Gap of a frustration-free condensate with 6 modes

N bosons with annihilators a, b, c, d, e, f have the Hamiltonian H/N, where H = 3B₁†B₁ + 2B₂†B₂ + 3B₃†B₃ + B₄†B₄ + B₅†B₅ + 3B₆†B₆ and
B₁ = ac − 2b²
B₂ = ae − bd
B₃ = 2af − d²
B₄ = 2be − cd
B₅ = 2bf − de
B₆ = cf − e²
Bound the least nonzero level Δ as N → ∞.

All bounds are rounded outwards (lower ones down, upper ones up). The percentage width comes from the printed bounds.

H is a sum of positive terms hᵢⱼ, one for each pair of particles. On monomials in the creation operators it acts by differentiation, and is an integer matrix. It conserves n(b) + 2n(c) + n(e) and n(b) + 2n(c) − n(d) − 2n(f). Two particles: H = [[3,−12], [−6,24]] on ac,b²; H = [[2,−2], [−2,2]] on ae,bd; H = [[12,−12], [−6,6]] on af,d²; H = [[4,−2], [−2,1]] on be,cd; H = [[4,−2], [−2,1]] on bf,de; H = [[3,−6], [−3,6]] on cf,e²; and H = 0 on any other pair. So a pair term has norm 27.

Upper bounds. A condensate φ on which every B vanishes has zero energy. Move one boson to an eigenvector of the weighted sum of ∇B∇Bᵀ/|φ|². That state is an eigenstate of H/N up to an error of order 1/√N, so each nonzero eigenvalue x is at least Δ. A search for condensates with low x gave these examples. By amplitudes a:b:c:d:e:f,
1:0:0:0:0:0 has [[0,0,0,0,0,0], [0,0,0,0,0,0], [0,0,3,0,0,0], [0,0,0,0,0,0], [0,0,0,0,2,0], [0,0,0,0,0,12]], x³(x − 2)(x − 3)(x − 12) = 0, so Δ ≤ 2.
0:0:1:0:0:0 has [[3,0,0,0,0,0], [0,0,0,0,0,0], [0,0,0,0,0,0], [0,0,0,1,0,0], [0,0,0,0,0,0], [0,0,0,0,0,3]], x³(x − 1)(x − 3)² = 0, so Δ ≤ 1.
1:3:18:0:0:0 has [[972,−648,54,0,0,0], [−648,432,−36,0,0,0], [54,−36,3,0,0,0], [0,0,0,342,−114,0], [0,0,0,−114,38,0], [0,0,0,0,0,1020]]/334, x³(167x − 190)(167x − 510)(334x − 1407) = 0, so Δ ≤ 190/167.
8:0:0:12:0:9 has [[972,0,0,−1296,0,864], [0,612,0,0,−408,0], [0,0,579,0,0,0], [−1296,0,0,1728,0,−1152], [0,−408,0,0,272,0], [864,0,0,−1152,0,768]]/289, x³(289x − 579)(17x − 52)(x − 12) = 0, so Δ ≤ 579/289.
0:0:36:0:6:1 has [[3972,0,0,0,0,0], [0,148,0,−444,0,0], [0,0,3,0,−36,108], [0,−444,0,1332,0,0], [0,0,−36,0,432,−1296], [0,0,108,0,−1296,3888]]/1333, x³(1333x − 1480)(1333x − 3972)(1333x − 4323) = 0, so Δ ≤ 1.111.
2:6:36:2:6:1 has [[3972,−2616,216,−96,24,24], [−2616,1884,−168,−420,132,24], [216,−168,19,72,−60,108], [−96,−420,72,1452,−444,−120], [24,132,−60,−444,588,−1320], [24,24,108,−120,−1320,4080]]/1377, so Δ ≤ 1.238.

Lower bounds. H² sums products of pair terms that coincide (≥ 0), share one particle (T) or are disjoint (R ≥ 0). If T + tR ≥ κH for n particles and some fixed t, averaging over the n-subsets of N particles gives T + tR(n − 3)/(N − 3) ≥ κH(N − 2)/(n − 2). For large N the left side is at most H², so Δ ≥ κ/(n − 2). For n = 3, κ is the least generalized eigenvalue away from the zero mode. On the classes of connected states on which H acts, leaving out repeated spectra:
a²c,ab²: H = [[6,−12], [−12,24]], T = [[18,−36], [−36,72]], κ = 3
a²e,abd: H = [[4,−2], [−4,2]], T = [[8,−4], [−8,4]], κ = 2
a²f,ad²: H = [[24,−12], [−12,6]], T = [[288,−144], [−144,72]], κ = 12
abc,b³: H = [[3,−36], [−6,72]], T = [[144,−1728], [−288,3456]], κ = 48
abe,acd,b²d: H = [[6,−2,−4], [−2,4,−12], [−2,−6,28]], T = [[20,14,−96], [14,6,−52], [−48,−26,200]], 5κ² − 43κ − 19 = 0, κ = (43 − √2229)/10
abf,ade,bd²: H = [[16,−2,−12], [−2,3,−4], [−6,−2,10]], T = [[96,−4,−88], [−4,8,−12], [−44,−6,56]], 11κ² − 100κ + 188 = 0, κ = (50 − 12√3)/11
ace,b²e,bcd: H = [[5,−12,−2], [−6,32,−2], [−2,−4,3]], T = [[12,−112,16], [−56,416,−48], [16,−96,8]], 11κ² − 140κ − 160 = 0, κ = (70 − 6√185)/11
acf,ae²,b²f,bde,cd²: H = [[18,−6,−12,0,−12], [−3,10,0,−2,0], [−6,0,32,−2,0], [0,−4,−4,7,−4], [−6,0,0,−2,8]], T = [[162,−114,−276,60,−96], [−57,56,44,−26,44], [−138,44,416,−68,80], [60,−52,−136,40,−40], [−48,44,80,−20,26]], 44κ⁴ − 1043κ³ + 5116κ² − 357κ − 9648 = 0, κ = −1.198
aef,bdf,d²e: H = [[14,−2,−12], [−2,6,−4], [−6,−2,8]], T = [[48,−8,−40], [−8,20,−12], [−20,−6,26]], (5κ − 16)(2κ − 7) = 0, κ = 16/5
bce,c²d: H = [[4,−4], [−2,2]], T = [[4,−4], [−2,2]], κ = 1
bcf,be²,cde: H = [[7,−6,−2], [−3,14,−2], [−2,−4,2]], T = [[24,−64,4], [−32,128,−16], [4,−32,6]], 5κ² − 53κ + 64 = 0, κ = (53 − √1529)/10
bef,cdf,de²: H = [[8,−2,−4], [−2,4,−6], [−2,−3,8]], T = [[36,−2,−32], [−2,6,−10], [−16,−5,26]], 7κ² − 46κ + 53 = 0, κ = (23 − √158)/7
bf²,def: H = [[8,−2], [−4,1]], T = [[32,−8], [−16,4]], κ = 4
That proves nothing.
For n = 4, t = 1, κ is the least generalized eigenvalue away from the zero mode. On the worst classes of connected states on which H acts, leaving out repeated spectra:
ac²e,b²ce,bc²d: H = [[8,−12,−2], [−12,32,−4], [−2,−4,4]], T + R = [[42,−148,32], [−148,496,−100], [32,−100,18]], 7κ² − 110κ − 67 = 0, κ = (55 − √3494)/7
ac²f,ace²,b²cf,b²e²,bcde,c²d²: H = [[24,−6,−12,0,0,−12], [−6,13,0,−12,−2,0], [−12,0,35,−6,−2,0], [0,−6,−3,46,−2,0], [0,−4,−4,−8,8,−8], [−6,0,0,0,−2,10]], T + R = [[396,−168,−384,144,60,−192], [−168,134,116,−368,−10,88], [−384,116,680,−416,−64,160], [72,−184,−208,1440,−80,16], [120,−20,−128,−320,74,−104], [−96,44,80,16,−26,60]], κ = 0.02742
That proves nothing.

Lower bounds on Δ as n grows. Knabe's version uses only the n-particle gap ε and the pair term's norm, and the other columns are κ/(n − 2):
n | largest matrix | gap ε of H ≥ | Knabe (ε − 27)/(n − 2) | t = 0 | t = 1 | t = 100 | seconds
3 | 5 | 5.405 | none | fails (≈ −1.2) | fails (≈ −1.2) | fails (≈ −1.2) | 0.05
4 | 6 | 6.768 | none | fails (≈ −0.36) | fails (≈ −0.29) | fails (≈ −0.29) | 0.08
5 | 9 | 8 | none | fails (≈ −0.037) | 0.138 | 0.138 | 0.3
7 | 18 | 10 | none | 0.343 | 0.597 | 0.597 | 0.8
10 | 40 | 13 | none | 0.681 | 0.890 | 0.890 | 2

So 0.890 ≤ Δ ≤ 1, a width of 11% of the upper bound. A worst state (uncertified) at n = 10, t = 100 has mean composition 3:7:80:6:4:≈0%, against 0:0:100:0:0:0% for the best condensate above.